Masses 1, 1 and 10 with charges 1, 1 and 2 in a 3D trap, at coupling 0.2

In the 3D continuum (ħ = 1), with no exchange symmetry imposed,
H = p₁²/2 + p₂²/2 + p₃²/20 + r₁²/2 + r₂²/2 + r₃² + 0.2/r₁₂ + 0.4/r₁₃ + 0.4/r₂₃.
Bound the lowest energy E.

Final and intermediate bounds are rounded outwards (lower ones down, upper ones up), with their coefficients rounded in the safe direction. Gaps come from the printed bounds.

1. No repulsion. Dropping the positive repulsion leaves independent oscillators, so E ≥ (3/2)(1 + 1 + √5/5) ≥ 3.670.

2. Tangents. By convexity in r², g/r ≥ 3g/(2d) − gr²/(2d³):
d = 2: 0.2/r₁₂ ≥ 0.15 − 0.025r₁₂²/2
d = 1.4: 0.4/r₁₃ ≥ 0.4285 − 0.146r₁₃²/2
d = 1.4: 0.4/r₂₃ ≥ 0.4285 − 0.146r₂₃²/2
The potential is then at least 1.007 + Σ Kᵢⱼrᵢ·rⱼ/2, with K = [0.829, 0.025, 0.146; 0.025, 0.829, 0.146; 0.146, 0.146, 1.708].

3. A sum of squares. For symmetric B and the mass matrix M, Σ ‖(∇ⱼ + (Br)ⱼ)ψ‖²/(2mⱼ) ≥ 0 says that the kinetic energy plus r·BM⁻¹Br/2 is at least (3/2)Σ Bᵢᵢ/mᵢ. B = [0.9, 0.01, 0.11; 0.01, 0.9, 0.11; 0.11, 0.11, 4.09] leaves
K − BM⁻¹B = [0.01769, 0.00579, 0.00091; 0.00579, 0.01769, 0.00091; 0.00091, 0.00091, 0.01099],
which is diagonally dominant, hence nonnegative. Dropping it, E ≥ 1.007 + (3/2)(0.9 + 0.9 + 4.09/10) ≥ 4.320.

4. A Gaussian trial state. In exp(−r·Cr/20), ⟨pᵢ²⟩ = 0.15Cᵢᵢ, and each Cartesian component has the covariance 5C⁻¹. A component of rᵢⱼ has the variance σ² = 5(C⁻¹ᵢᵢ + C⁻¹ⱼⱼ − 2C⁻¹ᵢⱼ), and ⟨1/rᵢⱼ⟩ = √(2/π)/σ. Take C = [9, 0, 1; 0, 9, 1; 1, 1, 40], whose leading minors are 9, 81, 3222, with C⁻¹ = [359, 1, −9; 1, 359, −9; −9, −9, 81]/3222.
Kinetic energy: 0.075(9 + 9 + 40/10) = 1.65
Trap: (15/2)(359 + 359 + 2·81)/3222 ≤ 2.0485
Repulsion: √(1288.8/π)·(0.2/√716 + 0.4/√458 + 0.4/√458) ≤ 0.9086
So E ≤ 1.65 + 2.0485 + 0.9086 ≤ 4.608.

Result: 4.320 ≤ E ≤ 4.608. The gap is 30.7% of the trial energy's rise above step 1, 0.938.

Second case. With no exchange symmetry imposed,
H = p₁²/2 + p₂²/2 + p₃²/20 + r₁²/2 + r₂²/2 + r₃² + 0.5/r₁₂ + 1/r₁₃ + 1/r₂₃.

1. No repulsion. As in the last case.

2. Tangents. By convexity in r², g/r ≥ 3g/(2d) − gr²/(2d³):
d = 2: 0.5/r₁₂ ≥ 0.375 − 0.063r₁₂²/2
d = 1.6: 1/r₁₃ ≥ 0.9375 − 0.245r₁₃²/2
d = 1.6: 1/r₂₃ ≥ 0.9375 − 0.245r₂₃²/2
The potential is then at least 2.25 + Σ Kᵢⱼrᵢ·rⱼ/2, with K = [0.692, 0.063, 0.245; 0.063, 0.692, 0.245; 0.245, 0.245, 1.51].

3. A sum of squares. B = [0.82, 0.04, 0.2; 0.04, 0.82, 0.2; 0.2, 0.2, 3.77] leaves
K − BM⁻¹B = [0.014, −0.0066, −0.0024; −0.0066, 0.014, −0.0024; −0.0024, −0.0024, 0.00871],
which is diagonally dominant, hence nonnegative. Dropping it, E ≥ 2.25 + (3/2)(0.82 + 0.82 + 3.77/10) ≥ 5.275.

4. A Gaussian trial state. Take C = [8, 0, 3; 0, 8, 3; 3, 3, 35], whose leading minors are 8, 64, 2096, with C⁻¹ = [271, 9, −24; 9, 271, −24; −24, −24, 64]/2096.
Kinetic energy: 0.075(8 + 8 + 35/10) = 1.4625
Trap: (15/2)(271 + 271 + 2·64)/2096 ≤ 2.3975
Repulsion: √(838.4/π)·(0.5/√524 + 1/√383 + 1/√383) ≤ 2.0264
So E ≤ 1.4625 + 2.3975 + 2.0264 ≤ 5.887.

Result: 5.275 ≤ E ≤ 5.887. The gap is 27.6% of the trial energy's rise above step 1, 2.217.

Third case. With no exchange symmetry imposed,
H = p₁²/2 + p₂²/2 + p₃²/20 + r₁²/2 + r₂²/2 + r₃² + 1/r₁₂ + 2/r₁₃ + 2/r₂₃.

1. No repulsion. As in the last case.

2. Tangents. By convexity in r², g/r ≥ 3g/(2d) − gr²/(2d³):
d = 2: 1/r₁₂ ≥ 0.75 − 0.125r₁₂²/2
d = 1.8: 2/r₁₃ ≥ 1.6666 − 0.343r₁₃²/2
d = 1.8: 2/r₂₃ ≥ 1.6666 − 0.343r₂₃²/2
The potential is then at least 4.0832 + Σ Kᵢⱼrᵢ·rⱼ/2, with K = [0.532, 0.125, 0.343; 0.125, 0.532, 0.343; 0.343, 0.343, 1.314].

3. A sum of squares. B = [0.71, 0.08, 0.3; 0.08, 0.71, 0.3; 0.3, 0.3, 3.35] leaves
K − BM⁻¹B = [0.0125, 0.0024, 0.0055; 0.0024, 0.0125, 0.0055; 0.0055, 0.0055, 0.01175],
which is diagonally dominant, hence nonnegative. Dropping it, E ≥ 4.0832 + (3/2)(0.71 + 0.71 + 3.35/10) ≥ 6.715.

4. A Gaussian trial state. Take C = [7, 1, 4; 1, 7, 4; 4, 4, 30], whose leading minors are 7, 48, 1248, with C⁻¹ = [194, −14, −24; −14, 194, −24; −24, −24, 48]/1248.
Kinetic energy: 0.075(7 + 7 + 30/10) = 1.275
Trap: (15/2)(194 + 194 + 2·48)/1248 ≤ 2.9087
Repulsion: √(499.2/π)·(1/√416 + 2/√290 + 2/√290) ≤ 3.5790
So E ≤ 1.275 + 2.9087 + 3.5790 ≤ 7.763.

Result: 6.715 ≤ E ≤ 7.763. The gap is 25.6% of the trial energy's rise above step 1, 4.093.